Beyond T2 with three-electron density matrices: H₂CPPCH₂ with its C1–P1–P2–C2 dihedral at 150°, (8e, 7o)

The model geometry is planar C2h, with these bond lengths in Å: C1–P1, C2–P2 1.67; P1–P2 2.21; C1–H1, C2–H3 1.09; C1–H2, C2–H4 1.09. Angles: P2–P1–C1 99°, H1–C1–P1 119°, H2–C1–P1 125°. Dihedrals: C2–P2–P1–C1 180°, P2–P1–C1–H1 180°. From there the two halves turn rigidly about P1–P2, until the dihedral C1–P1–P2–C2 is 150°. H is the Coulomb Hamiltonian of 8 electrons in the 7 natural orbitals of a ¹A CASSCF/6-31G solution, with 19 inner orbitals (10 a, 9 b) kept full. This finite model is defined by its integrals in double precision, and its lower bounds say nothing about the continuum.

Orbitals (C2 labels; main atomic weights):
1 (b): σ*(P1–P2); P 3s 66%, P 3p 28%
2 (a): σ(P1–P2); P 3p 95%
3 (a): π(C–P, P–P); P 3p 62%, C 2p 38%
4 (b): π(C–P); C 2p 59%, P 3p 41%
5 (a): π*(C–P); C 2p 62%, P 3p 38%
6 (b): π*(C–P, P–P); P 3p 59%, C 2p 41%
7 (b): σ*(P1–P2); P 3p 88%, P 3s 8%

The determinant Φ with occupations |2222000⟩ lies at −759.3204 hartree. E is H's lowest singlet eigenvalue, in millihartree (mEh) from there, and −E will be called the correlation energy. How much of the gap that the two-electron conditions leave do the four three-electron conditions close, and which of them matter?

Energy bounds are rounded outwards (lower ones down, upper ones up). The gaps and percentages that follow come from the printed numbers, except the last sentence's shares, which are rounded to add up to 100%.

⟨H⟩ is linear in the one- and two-electron density matrices (the moments), so its minimum under conditions that every state obeys is a lower bound, here certified in interval arithmetic. The minimizing moments are called the optimum. With annihilators a, occupations n = a†a and their total N, ⟨B†B⟩ ≥ 0 for any linear combination B of monomials aa (D), a†a† (Q) or a†a (G). For aaa (T1) or a†aa (T2), the three-electron terms cancel in ⟨B†B + BB†⟩ ≥ 0. The moments are spin-invariant, and obey the sum rules ⟨X(N − 8)⟩ = ⟨XS_z⟩ = 0 for X = 1 or a†a.

Full CI (254 ¹A functions) gives a state Ψ with the leading weights |2222000⟩ 0.847, |2211110⟩ 0.057, |2220200⟩ 0.037, |2022002⟩ 0.014, |2220020⟩ 0.011, |2202200⟩ 0.010. Ψ proves E ≤ −86.9392 and is numerically exact, so a lower bound's gap to that is its own slack. With two-electron moments alone:
conditions | E ≥ | gap | gap over −E | seconds
DQG | −94.62 | 7.6808 | 8.8% | 0.3
DQG+T1 | −89.79 | 2.8508 | 3.3% | 0.7
DQG+T1+T2 | −87.197 | 0.2578 | 0.30% | 4.0

T1 and T2 each ask only that a sum of two squares be positive. With three-electron moments as further unknowns, each square can be held positive alone: ⟨B†B⟩ ≥ 0 for B of type aaa (D3) and a†a†a† (Q3), which add up to T1, and a†aa (E3) and a†a†a (F3), which add up to T2. The sum rules, now also with X = a†a†aa, tie the 56 electron triples to the 28 pairs. The unknowns grow from 353 to 3,871, and the new conditions are matrices of these sizes, by spatial symmetry.
operators | a | b
D3, Q3, spin 1/2 | 56 | 56
D3, Q3, spin 3/2 | 19 | 16
E3, F3, spin 1/2 | 171 | 172
E3, F3, spin 3/2 | 75 | 72

Each line below adds some of them to DQG+T1+T2. An eigenvalue is the least value of a condition's mean square over B with coefficients of norm 1, and the last column has those below −10⁻⁵ of the conditions left out, at the optimum found. That optimum is uncertified. Its three-electron moments do not enter ⟨H⟩ and need not be unique, so one violated inequality can sometimes be mended at no cost, even where the whole condition cannot.
added | E ≥ | gap over −E | share of the DQG+T1+T2 gap closed | seconds | eigenvalues
D3 and Q3 | −87.193 | 0.29% | 1.6% | 59 | E3 −0.0037, F3 −0.0040
E3 | −87.0964 | 0.18% | 39% | 70 | Q3 −0.00091, F3 −0.0010
F3 | −87.0233 | 0.097% | 67% | 74 | D3 −0.00030, Q3 −0.00006, E3 −0.00063
E3 and F3 | −86.9698 | 0.035% | 88% | 88 | Q3 −0.00005
all four | −86.9665 | 0.031% | 89% | 93 | –

With D3 and Q3, the optimum violates F3, for example on orbitals 2 [σ(P1–P2)], 4 [π(C–P)] and 7 [σ*(P1–P2)]. Take B₁ = a†₄↑a†₇↑a₂↓ and B₂ = a†₂↑a†₄↑a₇↓.
rounded mean of | Ψ | optimum
B₁†B₁ = n₂↓(1−n₄↑)(1−n₇↑) = n₂↓ − n₂↓n₄↑ − n₂↓n₇↑ + n₂↓n₄↑n₇↑ | 0.08098 | 0.08164
B₂†B₂ = (1−n₂↑)(1−n₄↑)n₇↓ | 0.00132 | 0.00109
B₁†B₂ = (1−n₄↑)a†₂↑a†₂↓a₇↓a₇↑ | −0.01014 | −0.01064
In the last column the cross term's size exceeds the Cauchy–Schwarz limit √(0.08164×0.00109) = 0.00943. For B = B₁ + 6B₂, ⟨B†B⟩ = 0.08164 + 36×0.00109 − 12×0.01064 = −0.00680, against 0.00682 in Ψ. T2 lets this pass, because the optimum's ⟨BB†⟩ is about 31, which makes up for it. Imposing this 2×2 block alone gains next to nothing.

With E3, the optimum violates F3, for example on orbitals 1 [σ*(P1–P2)], 3 [π(C–P, P–P)] and 4 [π(C–P)]. Take B₁ = a†₁↑a†₄↑a₃↓ and B₂ = a†₁↑a†₃↑a₄↓.
rounded mean of | Ψ | optimum
B₁†B₁ = (1−n₁↑)n₃↓(1−n₄↑) = n₃↓ − n₁↑n₃↓ − n₃↓n₄↑ + n₁↑n₃↓n₄↑ | 0.0001 | 0.0001
B₂†B₂ = (1−n₁↑)(1−n₃↑)n₄↓ | 0.0001 | 0.0000
B₁†B₂ = −(1−n₁↑)a†₃↑a†₃↓a₄↓a₄↑ | −0.0001 | −0.0005
In the last column B₂ has a mean square of about zero, which by Cauchy–Schwarz leaves no room for such a cross term. For B = B₁ + B₂, ⟨B†B⟩ = 0.0001 + 0.0000 − 2×0.0005 = −0.0009, against 0.0000 in Ψ. T2 lets this pass, because the optimum's ⟨BB†⟩ is about 0.014, which makes up for it. Imposing this 2×2 block alone gives E ≥ −87.0943, closing 1.3% of the gap of that rung.

The optima can be compared with Ψ. In this selection, n with no arrow counts both spins, and S is an orbital's spin.
rounded mean of | Ψ | all four | DQG+T1+T2 | DQG
n₁ | 1.994 | 1.994 | 1.994 | 1.987
n₂ | 1.962 | 1.962 | 1.961 | 1.951
n₃ | 1.890 | 1.890 | 1.890 | 1.893
n₄ | 1.833 | 1.833 | 1.831 | 1.819
n₅ | 0.166 | 0.166 | 0.168 | 0.185
n₆ | 0.114 | 0.114 | 0.114 | 0.115
n₇ | 0.042 | 0.042 | 0.043 | 0.050
a†₅↑a†₅↓a₄↓a₄↑ | −0.187 | −0.188 | −0.189 | −0.224
a†₇↑a†₇↓a₂↓a₂↑ | −0.125 | −0.125 | −0.125 | −0.130
a†₆↑a†₆↓a₄↓a₄↑ | −0.105 | −0.105 | −0.104 | −0.104
S₃·S₄ | −0.043 | −0.043 | −0.043 | −0.035
S₃·S₅ | −0.005 | −0.005 | −0.005 | −0.010

So −86.9665 ≤ E ≤ −86.9392. The three-electron conditions divide the gap by about 0.2578/0.0273 = 9.4, for 23 times the run time. What is left is the sum of the certificate's squares in Ψ. In the one found, before rounding, F3 holds 56%, E3 holds 39% and Q3 holds 5%.